Consistent marginals for the spin-(1, ½) Heisenberg ladder with unequal legs

Each cell n ∈ ℤ has spins aₙ and bₙ of lengths 1 and ½ (ħ = 1), and

H = Σₙ [aₙ·aₙ₊₁ + 2 bₙ·bₙ₊₁ + 0.75 aₙ·bₙ].

Bound the ground-state energy per cell, e, by requiring a cluster's density matrix to look translation invariant.

Gaps and percentages come from the printed, rounded numbers, unless stated otherwise.

On the consecutive sites b₁, a₂, b₂, a₃, b₃, a₄ (written b₁…a₄), sharing each term equally among its copies gives

K = (1/2) (a₂·a₃ + a₃·a₄) + b₁·b₂ + b₂·b₃ + (3/8) (a₂·b₂ + a₃·b₃),

whose translates add up to H. The lowest sectors of K begin at −2.418 for total spin ½ (13 multiplets), −2.7469 for 3/2 (17) and −1.648 for 5/2 (12). So e ≥ −2.7469 (bounds are verified and rounded outwards). Averaged over translations, the true state has the same reduced density matrix (marginal) on b₁…a₃ and b₂…a₄, and minimizing ⟨K⟩ under that condition raises the bound to −2.7049. To see what matters, each row below requires one more operator to have the same mean on all its copies in the cluster. Each was picked for its gain and simplicity, from up to 13 tried at that step. Any last rows that gained almost nothing are left out.

operator | copies' means in the previous optimal density matrix | e ≥ | part of the full gain so far | lost if only this row is dropped (from unrounded values)
bₙ·aₙ₊₁ | 0.40, 0.33, 0.42 | −2.7113 | 85% | 79%
aₙ·bₙ | −0.482, −0.545 | −2.7087 | 91% | 1%
bₙ·bₙ₊₁ | −0.423, −0.466 | −2.7078 | 93% | 0.3%
(aₙ·aₙ₊₁)² | 2.63, 2.50 | −2.7071 | 95% | 1%
{bₙ·aₙ₊₂, aₙ₊₂·aₙ₊₁} (anticommutator) | 0.866, 0.825 | −2.7069 | 95% | 0.9%
(bₙ·bₙ₊₁)(aₙ₊₁·aₙ₊₂) | 0.648, 0.653 | −2.7067 | 96% | 0.5%

The multipliers of these conditions add terms that cancel between translates. Rounded, they give the certificate

K′ = 0.5 a₂·a₃ + 0.5 a₃·a₄ + 0.9 b₁·b₂ + 1.1 b₂·b₃ + 0.42 a₂·b₂ + 0.33 a₃·b₃ + 0.22 b₁·a₂ − 0.54 b₂·a₃ + 0.32 b₃·a₄ + 0.04 (a₂·a₃)² − 0.04 (a₃·a₄)² + 0.02 {b₁·a₃, a₃·a₂} − 0.02 {b₂·a₄, a₄·a₃} − 0.1 (b₁·b₂)(a₂·a₃) + 0.1 (b₂·b₃)(a₃·a₄).

The lowest sectors of K′ begin at −2.700 for total spin ½, −2.7077 for 3/2 and −1.640 for 5/2. So e ≥ −2.7077. The last row's −2.7067 uses the multipliers before rounding, and the full −2.7049 uses all the conditions, in separate certificates.

Matrix-product states of bond dimension χ give e ≤ −2.207 (χ = 2), −2.488 (χ = 4), −2.518 (χ = 8), −2.538 (χ = 16) and −2.541 (χ = 32). The best product state found has −1.875, so the correlation energy is about 0.666. The table's three lower bounds impose no condition, equal means for the terms of H, and equal marginals. The gap from the third to −2.541 is given relative to the correlation energy.

best cluster tried of each length | states | no condition | terms of H | marginals | gap | time
a₁…b₂ | 36 | −3.604 | −3.604 | −3.604 | 160% | 0.03 s
a₁…a₃ | 108 | −3.110 | −3.109 | −3.098 | 84% | 0.05 s
b₁…a₄ | 216 | −2.7469 | −2.742 | −2.7049 | 25% | 0.07 s
b₁…b₄ | 432 | −2.776 | −2.7082 | −2.694 | 23% | 0.09 s
a₁…b₄ | 1296 | −2.823 | −2.695 | −2.694 | 23% | 0.2 s
a₁…a₅ | 3888 | −2.725 | −2.646 | −2.619 | 12% | 4 s

Hence −2.619 ≤ e ≤ −2.541. The lower bound comes from the marginals on a₁…a₅, by a separate certificate that is not printed. On a₁…a₅, operators outside H close 26% of the gap left at −2.646.

uncertified mean | optimum on 6 spins | on 9 | trial state
aₙ·aₙ₊₁ | −1.441 | −1.392 | −1.338
bₙ·bₙ₊₁ | −0.445 | −0.434 | −0.401
aₙ·bₙ | −0.500 | −0.478 | −0.535
bₙ·aₙ₊₁ | 0.371 | 0.379 | 0.400
(aₙ·aₙ₊₁)² | 2.573 | 2.457 | 2.367
{bₙ·aₙ₊₂, aₙ₊₂·aₙ₊₁} | 0.860 | 0.889 | 0.855
(bₙ·bₙ₊₁)(aₙ₊₁·aₙ₊₂) | 0.650 | 0.608 | 0.530

The optimum has entropy 2.33 bits on b₁…a₄ but 2.74 on b₁…a₃, a drop that no translation-invariant state can have. On a₁…a₅ the drop is 0.84 bits.

With coefficient g on O = aₙ·bₙ, equal marginals within a₁…b₄ and freshly optimized trial states with χ ≤ 16 give:

g | e ≥ | e ≤ | product state | gap | ⟨O⟩ at the optimum | in the trial state
0.375 | −2.551 | −2.364 | −1.688 | 28% | −0.269 | −0.375
0.75 | −2.694 | −2.538 | −1.875 | 24% | −0.482 | −0.537
1.125 | −2.903 | −2.760 | −2.063 | 21% | −0.620 | −0.646
1.5 | −3.154 | −3.019 | −2.250 | 18% | −0.712 | −0.727
2.25 | −3.735 | −3.607 | −2.625 | 13% | −0.825 | −0.832